Driven two-mode Jaynes–Cummings model: bounds on ⟨a†a⟩

A doublet (σz = ±1, σ₊ = σ₋† = |↑⟩⟨↓|) couples to untruncated oscillators a and b. In units of a's quantum,
H = a†a + 0.5b†b + 0.5σz + 0.3(abσ₊ + a†b†σ₋) + 0.25(σ₊ + σ₋).
Enclose ⟨a†a⟩ in the lowest of the states that H connects to |0,0,↓⟩ (no quanta in a, none in b).

Bounds are rounded outwards (lower ones down, upper ones up), and pivots are rounded down. Widths come from the printed numbers.

abσ₊ annihilates |0,0,↓⟩, and σ₊ and a†b†σ₋ alternately generate |0,0,↓⟩, |0,0,↑⟩, |1,1,↓⟩, |1,1,↑⟩, |2,2,↓⟩, …. In this chain d(n) = ⟨n|H|n⟩ and β(n) = ⟨n−1|H|n⟩², counting sites from 0.
|j,j,↓⟩: d(2j) = j + 0.5j − 0.5 = 1.5j − 0.5, β(2j) = 0.09j².
|j,j,↑⟩: d(2j+1) = j + 0.5j + 0.5 = 1.5j + 0.5, β(2j+1) = 0.0625.
Thus d = −0.5, 0.5, 1, 2, 2.5, 3.5, 4, 5, … and β = 0, 0.0625, 0.09, 0.0625, 0.36, 0.0625, 0.81, 0.0625, ….

The lowest state is a trial state for H + εa†a, whose lowest level therefore obeys E(ε) ≤ E(0) + ε⟨a†a⟩. So E(0) is needed from above, and E(±ε) from below. The state ψ = (20, −5, 1) has Σψ² = 426 and Σdψ² = −200 + 12.5 + 1 = −186.5, and the links subtract 2(100√0.0625 + 5√0.09) ≥ 53, so ⟨H⟩ ≤ (−186.5 − 53)/426 ≤ −0.5622. Its own value of a†a, (1)/426 ≈ 0.00235, is no bound.

For ε = 0.05, d(2j) = 1.55j − 0.5 and d(2j+1) = 1.55j + 0.5. For any weight q > 0, a link can lower the energy by at most qψ(n)² + (β/q)ψ(n−1)², by a completed square. So H ≥ diag R, with R(n) = d(n) − q(n) − β(n+1)/q(n+1) and q(0) = 0. The weights q(2j) = 1.25j and q(2j+1) = 1.25 give
R(2j) = 1.55j − 0.5 − 1.25j − 0.05 = 0.3j − 0.55,
R(2j+1) = 1.55j + 0.5 − 1.25 − 0.072(j+1) = 1.478j − 0.822.
Beyond site 3, R(n) ≥ R(4) = 0.05 ≥ x = −0.5623, so there the pivots of H − x, eliminated inwards by p(n) = d(n) − x − β(n+1)/p(n+1), are at least q(n). From q(4) = 2.5, rounding down:
p(3): 2.6123 − 0.36/2.5 → 2.4683
p(2): 1.6123 − 0.0625/2.4683 → 1.5869
p(1): 1.0623 − 0.09/1.5869 → 1.0055
p(0): 0.0623 − 0.0625/1.0055 → 0.0001
All are positive, so E(0.05) ≥ −0.5623.

For ε = −0.05, d(2j) = 1.45j − 0.5 and d(2j+1) = 1.45j + 0.5. The same q gives R(2j) = 0.2j − 0.55 and R(2j+1) = 1.378j − 0.822. Beyond site 3, R(n) ≥ R(4) = −0.15 ≥ x = −0.5625, and from q(4) = 2.5:
p(3): 2.5125 − 0.36/2.5 → 2.3685
p(2): 1.5125 − 0.0625/2.3685 → 1.4861
p(1): 1.0625 − 0.09/1.4861 → 1.0019
p(0): 0.0625 − 0.0625/1.0019 → 0.0001
So E(−0.05) ≥ −0.5625.

Hence ⟨a†a⟩ ≥ (−0.5623 + 0.5622)/0.05 = −0.002 (which is trivial) and ⟨a†a⟩ ≤ (−0.5622 + 0.5625)/0.05 = 0.006. With more digits in the energies, and ⟨a†a⟩ ≈ 0.00225 as the scale:
last site kept | ε | lower | upper | width/⟨a†a⟩
1 | ±0.1 | −0.041 | 0.041 | 36
1 | ±0.01 | −0.41 | 0.41 | 364
1 | ±0.001 | −4.05 | 4.05 | 3600
3 | ±0.1 | 0.00206 | 0.00245 | 0.17
3 | ±0.01 | 0.00190 | 0.00259 | 0.31
3 | ±0.001 | −0.0010 | 0.0055 | 2.9
5 | ±0.1 | 0.00210 | 0.00242 | 0.14
5 | ±0.01 | 0.002230 | 0.002263 | 0.015
5 | ±0.001 | 0.0022440 | 0.0022488 | 0.0021

The curvature −E″(0) ≈ 0.0031 adds about 0.0031|ε| to the width at small ε, while errors in the energies are divided by |ε|. From the row with last site 5 and ε = ±0.001, 0.0022440 ≤ ⟨a†a⟩ ≤ 0.0022488.